Two atoms in a one-dimensional trap with a point barrier

Atoms A and B of masses 1 and 1 move on a continuous line, each in a harmonic trap with ħ = ω = 1, at whose centre sits a fixed point barrier C. Pairs repel by gδ(x − x′), with g(AB) = 5, g(AC) = 1 and g(BC) = 0.5. E is the lowest level of even parity.

Bounds are rounded outwards (lower ones down, upper ones up); a tiny safety margin can shift even round values. Gaps come from the printed numbers.

In mass-scaled coordinates this is a plane oscillator, where a pair of reduced mass μ makes a δ line of strength γ = g√μ: 5√(1/2) = 3.5355 for AB, 1√1 = 1.0000 for AC and 0.5√1 = 0.50000 for BC. Each ordering fills a wedge of angle φ, with cos²φ = (1/2) × 1/1² = 1/2 (45.00°) for BAC, cos²φ = (1/2) × 1/1² = 1/2 (45.00°) for ABC and φ = 90° for ACB. Free levels are 1, 3, 3, 3, 5, 5, 5, 5, …, and hard cores on all three pairs give 1 + 180°/90.00° in ACB, so 1 ≤ E ≤ 3.

In the free state with (0, 0) quanta along and across AB, √π V = 3.5355 + 1.0000 + 0.50000 ≈ 5.036, so first order estimates 1 + 5.036/√π = 3.841, beyond even the hard-core value.

Weinstein weakens each line by letting it act on only n Hermite modes. With G their free resolvent, each negative eigenvalue of 1/γ + G(ε) is a level lifted above ε. Take ε = 2.03 and the mode exp(−x²/2), which leaves 1.53 for the motion across. On one line G = Γ(−0.515)/2Γ(−0.015) = 0.0264. Between lines √π G = Σⱼ C(2j, j) 4⁻ʲ cos²ʲφ/(2j + 1 − ε):
AB and AC: −1/1.03 + (1/4)/0.97 + (3/32)/2.97 + (5/128)/4.97 + (35/2048)/6.97 + …, so the whole series gives G = −0.3779
AB and BC: −1/1.03 + (1/4)/0.97 + (3/32)/2.97 + (5/128)/4.97 + (35/2048)/6.97 + …, so G = −0.3779
AC and BC: −1/1.03, so G = −0.5478.
On AB, AC and BC, 1/γ + G = [[0.2828 + 0.0264, −0.3779, −0.3779], [−0.3779, 1.0000 + 0.0264, −0.5478], [−0.3779, −0.5478, 2.0000 + 0.0264]], with eigenvalues −0.017, 1.09 and 2.29. Of one free level under 2.03, none can stay, so E ≥ 2.03. At 2.08, [[0.352, −0.344, −0.344], [−0.344, 1.070, −0.522], [−0.344, −0.522, 2.070]] lifts zero of one, too few.

Rayleigh–Ritz with polynomials in each wedge's polar coordinates gives upper bounds. Gaps are relative to the shift from 1, about 1.14.
n | trial functions | lower | upper | gap | time
1 | 7 | 2.03 | 2.16 | 11% | 80 ms
2 | 19 | 2.129 | 2.143 | 1.2% | 0.14 s
4 | 61 | 2.1391 | 2.1419 | 0.25% | 0.15 s
8 | 127 | 2.14109 | 2.14185 | 0.067% | 0.23 s
16 | 271 | 2.14160 | 2.14185 | 0.022% | 0.38 s
32 | 433 | 2.141764 | 2.141842 | 0.0068% | 1.2 s
So 2.141764 ≤ E ≤ 2.141842. Eight modes give 1.626 without AB (whose trial ⟨V⟩ is 0.136), 1.871 without AC (whose trial ⟨V⟩ is 0.162) and 1.958 without BC (whose trial ⟨V⟩ is 0.141).

The same methods enclose the other low levels of this symmetry.
level | free | bounds (lower at n = 8) | all cores hard
second | 3 | [3.498518, 3.498520] | 1 + 180°/45.00° ≈ 5.000 in BAC
third | 3 | [3.78627, 3.78659] | 1 + 180°/45.00° ≈ 5.000 in ABC
fourth | 3 | [4.0723, 4.0740] | 3 + 180°/90.00° ≈ 5.000 in ACB
fifth | 5 | [5.000000, 5.000001] | 1 + 360°/90.00° ≈ 5.000 in ACB
sixth | 5 | [5.456685, 5.456690] | 3 + 180°/45.00° ≈ 7.000 in BAC

Scaling all couplings:
g(AB), g(AC), g(BC) | lower at n = 16 | upper
0.5, 0.1, 0.05 | 1.2512333 | 1.2512371
2.5, 0.5, 0.25 | 1.82665 | 1.82678
10, 2, 1 | 2.42358 | 2.42390
50, 10, 5 | 2.84164 | 2.84189